Randomly cut springs in a harmonic chain with third neighbours: the zero-point energy

Atoms of mass 1 on the infinite chain with third neighbours (short bonds join i to i + 1, and long bonds i to i + 3) have one displacement x each. A site has 2 short bonds and 2 long bonds. A bond costs ½K(x_i − x_j)², with K = 2 (short) and 1 (long). Independently, with probability 1/2, each long bond is removed.
Bound the quantum ground-state energy per atom, e, with ħ = 1.

Bounds and ranges, including those in percent, are rounded outwards (lower ends down, upper ends up). Gaps and other percentages come from the printed bounds.

Let ξ = 1 or 0 be the factor on a long bond's stiffness, so that ξ_k = ⟨ξᵏ⟩ = 1/2 for every k ≥ 1. With D the force-constant matrix in mass-weighted coordinates, e = ½ tr √D per atom. This is 1.15791 to 1.15797 if every ξ = 1, and 0.90027 to 0.90034 if every ξ = 0. It is jointly concave in the ξ's and, as a trace norm, jointly convex in their square roots. By Jensen's inequality, the uniform crystal with ξ = 1/2 gives e ≤ 1.0440, and that with ξ = 1/4 = ⟨√ξ⟩² gives e ≥ 0.9777. Raising one ξ lowers D^(−1/2), and with it the slope of e in any other, so e is also concave in the probability. Two pure domains thus give e ≥ 1/2 × 1.15791 + 1/2 × 0.90027 ≥ 1.0290.

At most μ₀ = 1 mode per atom can have ω > 0. The moments μ_k = tr Dᵏ per atom are sums over closed walks on the springs. Staying on one has the weight K(1/m_i + 1/m_j), and stepping to another at the same atom ±K/m. Using one long bond j times brings a factor ξ_j:
μ₁ = 4 + 2ξ₁ = 5
μ₂ = 24 + 16ξ₁ + 4ξ₂ + 2ξ₁² = 69/2
μ₃ = 160 + 144ξ₁ + 48ξ₂ + 24ξ₁² + 8ξ₃ + 12ξ₁ξ₂ = 269
μ₄ = 1120 + 1344ξ₁ + 512ξ₂ + 352ξ₁² + 128ξ₃ + 192ξ₁ξ₂ + 16ξ₄ + 32ξ₁ξ₃ + 18ξ₂² + 4ξ₁²ξ₂ = 2269

Now 2e sums ω over the modes, and μ_k sums ω²ᵏ. By Hölder's inequality, e ≤ ½√(μ₀μ₁) ≤ 1.1181 and e ≥ ½√(μ₁³/μ₂) ≥ 0.9517. Polynomials that are nonnegative for ω ≥ 0 and have no odd power beyond ω, summed over the modes, do better:
(ω − 1.5)²(ω − 3)²(ω² + 9ω + 24.75) = ω⁶ − 27ω⁴ + 379.6875ω² − 820.125ω + 501.1875 ≥ 0, so 1640.25e ≤ 501.1875μ₀ + 379.6875μ₁ − 27μ₂ + μ₃, or e ≤ 1.0591.
ω(ω − 2)²(ω − 3)²(31ω³ + 310ω² + 1111ω + 1500) = 31ω⁸ − 842ω⁶ + 8623ω⁴ − 50004ω² + 54000ω ≥ 0, so 108000e ≥ 50004μ₁ − 8623μ₂ + 842μ₃ − 31μ₄, or e ≥ 1.0063.

Such polynomials with n double roots need the moments up to μ_2n, and the best roots are Gauss nodes. The moments are exact, from an expansion in the fluctuations of ξ with the listed number of terms.
n | μ_2n/μ_(2n−1) | terms | e ≥ | e ≤ | gap/upper bound | seconds from n − 1 to n
2 | 8.43 | 46 | 1.0064 | 1.0582 | 4.9% | 0.002
3 | 9.28 | 190 | 1.0207 | 1.0445 | 2.3% | 0.002
4 | 9.75 | 726 | 1.0264 | 1.0405 | 1.4% | 0.003
5 | 10.0 | 2619 | 1.0292 | 1.0385 | 0.90% | 0.007
6 | 10.2 | 9066 | 1.0308 | 1.0374 | 0.64% | 0.02
8 | 10.5 | 99544 | 1.0325 | 1.0364 | 0.38% | 0.3
10 | 10.6 | 1018870 | 1.03341 | 1.03585 | 0.24% | 5
11 | 10.7 | 3204004 | 1.03367 | 1.03570 | 0.20% | 17
In all, 1.03367 ≤ e ≤ 1.03570.

The random mixture lies 0.4% to 0.7% above two pure domains. At other probabilities, with n = 10:
probability | μ₁ | μ₂ | e ≥ | e ≤ | excess over domains
0.1 | 5.8 | 43.62 | 1.13300 | 1.13487 | 0.07% to 0.25%
0.25 | 5.5 | 40.125 | 1.09648 | 1.09855 | 0.2% to 0.5%
0.75 | 4.5 | 29.125 | 0.96739 | 0.97023 | 0.2% to 0.6%
0.9 | 4.2 | 26.02 | 0.9263 | 0.9294 | 0.02% to 0.37%